Is there a gap in a qubit chain with the move 011 ↔ 101?

Each site of an infinite chain has the states |0⟩, |1⟩, and H = Σhᵢ, where hᵢ acts on 3 consecutive sites as 3P₁ + (1/2)P₂, with orthogonal projectors on
P₁: 2|011⟩ + |101⟩
P₂: the span of |010⟩, |100⟩, |111⟩
Bound Δ, the infimum of the positive spectrum over all finite defects and domain walls between zero-energy states.

All bounds are rounded outwards (lower ones down, upper ones up). The percentage width comes from the printed bounds, as does the percentage after “at least”, which is rounded down.

The moves conserve the count N(1). Up to period 3, the repeating pattern on which no term acts is 0.

Upper bounds. H maps a finite defect in such patterns only to other shapes and positions of it, and any positive level among these is at least Δ. A search of hundreds of defects for low levels gave these examples:
- …000 11001 000… and …000 101001 000… form a closed class, which stays in place. On it 10H = [[39,12], [12,31]]. Here the lowest level is (35 − 4√10)/10 ≤ 2.236.
- …000 11 000… and …000 101 000… form a closed class, which stays in place. On it 10H = [[29,12], [12,21]]. Here the lowest level is (25 − 4√10)/10 ≤ 1.236.
- …000 1 000… cannot move. On it H = 1.

On 4 sites, h₁+h₂ splits the strings on which it acts into connected classes:
0010 (and 4 more with this spectrum): 1/2
0011 0101 (and 1 more with this spectrum): [[24,12], [12,11]]/10, characteristic polynomial 10x² − 35x + 12, eigenvalues (35 − √745)/20, (35 + √745)/20
0100 (and 1 more with this spectrum): 1
0111 1011 1101: [[29,12,0], [12,30,12], [0,12,6]]/10, characteristic polynomial 50x³ − 325x² + 468x − 9, eigenvalues 0.0195, 2.12, 4.37

On 5 sites, h₁+h₂+h₃ has these classes:
00010 (and 4 more with this spectrum): 1/2
00011 00101: [[24,12], [12,11]]/10, characteristic polynomial 10x² − 35x + 12, eigenvalues (35 − √745)/20, (35 + √745)/20
00100 (and 5 more with this spectrum): 1
00110 01010: [[12,6], [6,8]]/5, characteristic polynomial 5x² − 20x + 12, eigenvalues (10 − 2√10)/5, (10 + 2√10)/5
00111 01011 01101 10011 10101: [[29,12,0,0,0], [12,35,12,0,0], [0,12,30,0,12], [0,0,0,29,12], [0,0,12,12,17]]/10, eigenvalues 0.409, 1.71, 2.93, 3.86, …
01100 10100: [[29,12], [12,16]]/10, characteristic polynomial 10x² − 45x + 32, eigenvalues (45 − √745)/20, (45 + √745)/20
01110 10110 11010: [[29,12,0], [12,30,12], [0,12,11]]/10, characteristic polynomial 100x³ − 700x² + 1231x − 381, eigenvalues 0.392, 2.21, 4.40
01111 10111 11011 11101: [[34,12,0,0], [12,35,12,0], [0,12,30,12], [0,0,12,11]]/10, characteristic polynomial (2x − 7)(50x³ − 375x² + 646x − 201), eigenvalues 0.398, 1.96, 7/2, 5.14
11111: 3/2

A short certificate, checked exactly, is M = 0.65{h₁,h₂} + 0.15{h₂,h₃} + 0.2{h₃,h₄} + 0.8{h₁,h₃} + 0.2{h₂,h₄} + {h₁,h₄} + ΣᵢΣ_P aᵢ(P) g(P) Pᵢ ≥ 0, where h = Σg(P) P:
projector | g | a₁, a₂, a₃, a₄ | g − Σa
P₁ | 3 | 0.7, 0.4, 1, 0.46 | 0.44
P₂ | 1/2 | 0.01, 0.01, 0.03, 0.01 | 0.44
The anticommutators have total weight 1 at each distance up to 3, as in H², and farther terms commute and have products ≥ 0. So the translates of M add up to at most H² − 0.44H, and Δ ≥ 0.44.

Lower bounds. Let εₘ be the least nonzero level of m consecutive terms with open ends. Terms more than 2 apart commute, so their products are ≥ 0, and ‖h‖ ≤ 3. Squaring the block and adding its translates, as Knabe did, then gives Δ ≥ (mεₘ − 2² × 3)/(m − 2), which no length below makes positive. More flexibly, a semidefinite program makes Σᵢⱼhᵢhⱼ/(m − |i − j|) − γΣhᵢ/m + Y⊗1 − 1⊗Y ≥ 0 on the block, where Y acts on the excited states of m − 1 terms, within each class of strings that they connect. Over all translates Y cancels and only distant products are missing, so H² ≥ γH and Δ ≥ γ.
m | largest matrix | εₘ ≥ | in the class of | unknowns in Y | γ | seconds
3 | 5 | 0.3852 | 00011 | 19 | 0.791 | 0.08
4 | 9 | 0.3852 | 000011 | 52 | 0.999999 | 0.1
5 | 14 | 0.3852 | 0000011 | – | not run | 0.03
6 | 28 | 0.3852 | 00000011 | – | not run | 0.08
7 | 48 | 0.3852 | 000000011 | – | not run | 0.1
8 | 90 | 0.3852 | 0000000011 | – | not run | 0.2
9 | 165 | 0.3852 | 00000000011 | – | not run | 0.5

What mattered at m = 4. Each version of that inequality is limited by a worst block state (uncertified), whose products at distance 0, 1, … add up to about the best γ, in units of its energy. With Y = 0 it has 1, 32, 64, 3% of its energy on successive terms, whereas Y forces equal shares.
version | % of its energy in the leading parts of h | products by distance | γ
Y = 0 | P₂: 90, P₁: 10 | 0.741, −0.156, −0.328, 0.044 | 0.301
no products beyond distance 2 | P₂: 51, P₁: 49 | 1.723, −0.365, −0.502 | 0.855
full | P₂: 100 | 0.500, 0.500, ≈0, ≈0 | 0.999999

So 0.999999 ≤ Δ ≤ 1, a width of under 0.001% of the upper bound. The level ε₉ ≤ 0.3853, with ≈0, ≈0, ≈0, ≈0, ≈0, ≈0, ≈0, 96, 4% of its energy on successive terms, lies at least 61% below Δ: the ends put it inside the bulk gap.